First stop band for sound in a laminate of six layers

Longitudinal waves cross an infinite laminate of period 1, obeying −(p u′)′ = λ w u with λ = (2πν)². Its layers have thicknesses d = 0.1, 0.05, 0.05, 0.1, 0.65 and 0.05, moduli p = 2, 1, 2, 10, 2 and 2, and densities w = 1, 8, 3, 1.5, 5 and 2. Bound the frequencies ν₁ and ν₂ at the edges of the first gap.

Bounds are rounded outwards (lower ones down, upper ones up). Percentages come from the printed numbers, and those after “at least” are rounded down.

The edges are the two lowest antiperiodic eigenvalues λⱼ = 1/xⱼ, and by Hadamard's theorem the period's transfer matrix has (2 + tr T)/4 = Π(1 − λxⱼ). A layer with r = d/p, m = wd and φ² = λrm multiplies (u, pu′) by [[cos φ, r sin φ/φ], [−λm sin φ/φ, cos φ]]. The running product T is a power series with exact rational coefficients, shown here cut short and rounded:

through layer | r | m | T₁₁ | T₁₂ | T₂₁ | T₂₂
1 | 0.05 | 0.1 | 1 − 0.0025λ + 1.0417×10⁻⁶λ² | 0.05 − 4.1667×10⁻⁵λ | −0.1λ + 8.3333×10⁻⁵λ² | 1 − 0.0025λ + 1.0417×10⁻⁶λ²
2 | 0.05 | 0.4 | 1 − 0.0175λ + 6.3542×10⁻⁵λ² | 0.1 − 0.00083333λ | −0.5λ + 0.0034167λ² | 1 − 0.0325λ + 0.00012604λ²
3 | 0.025 | 0.15 | 1 − 0.031875λ + 0.00019017λ² | 0.125 − 0.0018490λ | −0.65λ + 0.0070729λ² | 1 − 0.049375λ + 0.00032194λ²
4 | 0.01 | 0.15 | 1 − 0.039125λ + 0.00028652λ² | 0.135 − 0.0024390λ | −0.8λ + 0.012379λ² | 1 − 0.068875λ + 0.00064110λ²
5 | 0.325 | 3.25 | 1 − 0.82725λ + 0.11723λ² | 0.46 − 0.15333λ | −4.05λ + 1.1342λ² | 1 − 1.0358λ + 0.16867λ²
6 | 0.025 | 0.1 | 1 − 0.92975λ + 0.14666λ² | 0.485 − 0.17981λ | −4.15λ + 1.222λ² | 1 − 1.083λ + 0.18531λ²

The full, unrounded product has
(2 + tr T)/4 ≈ 1 − 0.5031875 λ + 0.0829936 λ² − 0.00543226 λ³ + 0.000189634 λ⁴ − 4.10685×10⁻⁶ λ⁵ + …

The xⱼ are the Green's operator's eigenvalues, all positive, and Newton's identities give its traces sₙ = Σ xⱼⁿ:
s₁ = Σr Σm/4 = 0.485×4.15/4 = 0.5031875
s₂ ≈ 0.5031875 s₁ − 0.0829936 × 2 ≈ 0.0872105
s₃ ≈ 0.5031875 s₂ − 0.0829936 s₁ + 0.00543226 × 3 ≈ 0.0184187
s₄ ≈ 0.5031875 s₃ − 0.0829936 s₂ + 0.00543226 s₁ − 0.000189634 × 4 ≈ 0.00400506
s₅ ≈ 0.5031875 s₄ − 0.0829936 s₃ + 0.00543226 s₂ − 0.000189634 s₁ + 4.10685×10⁻⁶ × 5 ≈ 0.000885525

Since x₁ ≤ s₁, ν₁ ≥ 0.224 (Lyapunov, Krein). The ratio sₙ/sₙ₋₁ bounds x₁ from below, being a weighted mean of the xⱼ. Likewise the roots of (s₃ − xs₂)(s₅ − xs₄) = (s₄ − xs₃)² are Ritz values, and bound x₁ and x₂ from below. From these s₂ to s₅, x² − 0.34471x + 0.026878 ≈ 0, so x₁ ≥ 0.22553 and x₂ ≥ 0.119. Each leaves less of s₅ for the other: x₁⁵ + x₂⁵ ≤ s₅, with x₂ ≤ x₁, gives x₁ ≤ 0.24382 and x₂ ≤ 0.198. The exact traces confirm all four. Without rounding, in terms of ν = 1/(2π√x), and ending at other traces, against a true gap of about 0.052135 (uncertified, from the roots of 2 + tr T):

last trace | ν₁ | ν₂ | share of the gap proved
1 | ≥ 0.224 | ≥ 0.317 | none
2 | [0.292, 0.383] | ≥ 0.348 | none
3 | [0.309, 0.347] | ≥ 0.348 | 1.92%
4 | [0.317, 0.341] | [0.352, 0.958] | 21.1%
5 | [0.322, 0.336] | [0.357, 0.462] | 40.3%
6 | [0.3269, 0.3296] | [0.371, 0.390] | 79.4%
7 | [0.32801, 0.32830] | [0.3788, 0.3815] | 96.9%
8 | [0.328122, 0.328151] | [0.38007, 0.38042] | 99.6%
9 | [0.3281332, 0.3281360] | [0.380244, 0.380289] | 99.9%

Nine traces take 33 ms and forbid 0.3281360 < ν < 0.380244, a band 15% as wide as its central frequency. By their upper bounds, the two edges supply at least 46% and 34% of s₁, and 70% and 29% of s₃. The travel time is Σ√(rm) ≈ 0.07071 + 0.1414 + 0.06124 + 0.03873 + 1.028 + 0.05000, so Bragg's condition gives ν ≈ 0.360, inside the gap.